Density-matrix conditions for a seven-site cluster with eight bonds in the Hubbard model

The seven sites have one orbital each, and the eight bonds are 1–2–3–4–5–6, 1–3, 3–6 and 4–7. The Hamiltonian is H = −t Σ hᵢⱼ + U Σ nᵢ↑nᵢ↓, where hᵢⱼ = Σσ (c†ᵢσ cⱼσ + h.c.) hops along a bond. Here t = −1 and U = 12, so energies are in units of |t|.

We bound E₀, the lowest energy of this finite lattice model with five electrons and any spin, by minimizing ⟨H⟩ under conditions that every two-electron density matrix obeys. The dual solutions are verified in interval arithmetic.

Bounds are rounded outwards (lower ones down, upper ones up). Gaps, gains and their percentages come from the printed numbers, and those marked ≤ are rounded up.

The one-electron levels are −2.296, −1, −0.775, −0.505, 0.626, 1.390 and 2.559, so five free electrons leave an open shell, with one in the orbital at −0.775. The best determinant found, with Sᶻ = 5/2, gives E₀ ≤ −3.949 and a Lanczos vector of spin 1/2 over 735 determinants gives E₀ ≤ −4.604, a correlation energy of 0.655.

Averaged over spin rotations and the symmetry (1↔2), the one- and two-electron density matrices have 437 distinct entries, which fix ⟨H⟩ and are tied by ⟨Σnᵢ⟩ = 5 and ⟨c†c(Σnᵢ − 5)⟩ = 0. Condition D asks for ⟨A†A⟩ ≥ 0 for every combination A of products cc, which gives blocks of 28 singlet and 21 triplet pairs. Alone, it lets all 10 electron pairs take the ground state of two electrons with the one-body terms divided by 4. That energy is at least −0.9086 for a singlet and −0.8240 for a triplet, so E₀ ≥ 10×(−0.9086) = −9.0860. This puts 4.03 electrons in one orbital.

Q does the same for c†c†, and G for c†c less a constant, with 49 charge and 49 spin operators. T1 and T2 ask for ⟨A†A + AA†⟩ ≥ 0 with A made of ccc or of c†cc, in which three-electron terms cancel; T2 has 343 spin-½ and 147 spin-3/2 operators. Symmetry splits the blocks further.

conditions | largest block | seconds | E₀ ≥ | gap/correlation energy
DQ | 22 | 0.1 | −5.916 | 200%
DG | 37 | 0.3 | −5.264 | 101%
DQG | 37 | 0.3 | −5.167 | 86%
DQG + T1 | 76 | 0.7 | −4.952 | 53%
DQG + T2 terms within a bond | 45 | 0.4 | −5.105 | 76%
DQG + T2 terms on any two sites | 99 | 0.6 | −4.936 | 51%
DQG + T1 + T2 | 234 | 5.4 | −4.731 | 19%
DQG at Sᶻ = ½, without the spin average | 73 | 2.2 | −5.112 | 78%

The optima found violate the missing conditions by these lowest eigenvalues, for A with a unit vector of coefficients over distinct products of spin orbitals.

optimum | Q (singlet, triplet) | G (charge, spin) | T1 (spin ½, 3/2) | T2 (spin ½, 3/2)
D | −1.3, −1.3 | −1.9, −6.0 | −1.5, −1.5 | −6.0, −6.0
DQ | imposed | −0.21, −0.28 | −0.15, −0.063 | −0.33, −0.36
DG | −0.082, ≥ 0 | imposed | −0.11, −0.011 | −0.16, −0.038
DQG | imposed | imposed | −0.064, −0.0049 | −0.091, −0.048
DQG + T1 | imposed | imposed | imposed | −0.052, −0.037

A most violated T2 operator at the DQG optimum has 3%, 57% and 40% of its weight on one, two and three sites. Of the 0.436 that T1 and T2 gain together, T1 alone brings 49% and T2 within bonds 14%. Taking one block out of DQG lowers its unrounded bound by 5.103 for D's singlets, 0.322 for G's spin block, 0.098 for Q's singlets, 0.035 for G's charge block and 0.023 for D's triplets, and by under 0.001 for Q's triplets. Some of the uncertified optimal moments compare with the symmetry-averaged trial state's as follows.

moment | DQ | DQG | all five | trial state
⟨n₁⟩ | 0.771 | 0.757 | 0.742 | 0.748
⟨n₃⟩ | 0.706 | 0.676 | 0.666 | 0.653
⟨n₄⟩ | 0.689 | 0.663 | 0.640 | 0.611
⟨n₅⟩ | 0.648 | 0.677 | 0.695 | 0.695
⟨n₆⟩ | 0.670 | 0.686 | 0.729 | 0.743
⟨n₁↑n₁↓⟩ | 0.001 | 0.001 | 0.001 | 0.001
⟨n₃↑n₃↓⟩ | 0.003 | 0.007 | 0.012 | 0.012
⟨n₄↑n₄↓⟩ | 0.003 | 0.007 | 0.011 | 0.010
⟨n₅↑n₅↓⟩ | 0.001 | 0.004 | 0.008 | 0.010
⟨n₆↑n₆↓⟩ | 0.002 | 0.004 | 0.006 | 0.008
⟨h₁₂⟩ | −0.788 | −0.667 | −0.546 | −0.504
⟨h₁₃⟩ | −0.533 | −0.568 | −0.617 | −0.632
⟨h₃₄⟩ | −0.563 | −0.573 | −0.556 | −0.476
⟨h₃₆⟩ | −0.932 | −0.707 | −0.652 | −0.642
⟨h₄₅⟩ | −0.877 | −0.753 | −0.780 | −0.835
⟨S₁·S₂⟩ | −0.255 | −0.068 | 0.072 | 0.123
⟨S₁·S₃⟩ | −0.031 | −0.007 | 0.004 | 0.021
⟨S₃·S₄⟩ | −0.101 | −0.084 | −0.072 | −0.035
⟨S₃·S₆⟩ | −0.341 | −0.157 | −0.151 | −0.171
natural occupation 2 | 1.165 | 1.090 | 1.052 | 1.108
natural occupation 3 | 1.162 | 1.032 | 1.015 | 1.000
natural occupation 4 | 0.474 | 0.717 | 0.799 | 0.843

As the electron number N varies, the first three rungs give these lower bounds.

N | best determinant | trial spin | E₀ ≤ | DQ | DG | DQG | last gap/correlation energy
2 | −3.29585 | 0 | −3.81051 | −3.81052 | −3.81052 | −3.81052 | ≤0.01%
3 | −4.200 | 1/2 | −4.753 | −5.083 | −4.790 | −4.784 | 5.6%
4 | −4.575 | 1 | −5.016 | −5.670 | −5.243 | −5.218 | 46%
5 | −3.949 | 1/2 | −4.604 | −5.916 | −5.264 | −5.167 | 86%
6 | −2.852 | 1 | −3.398 | −5.578 | −4.587 | −4.403 | 184%
7 | −1.156 | 1/2 | −1.587 | −3.498 | −2.005 | −1.950 | 84%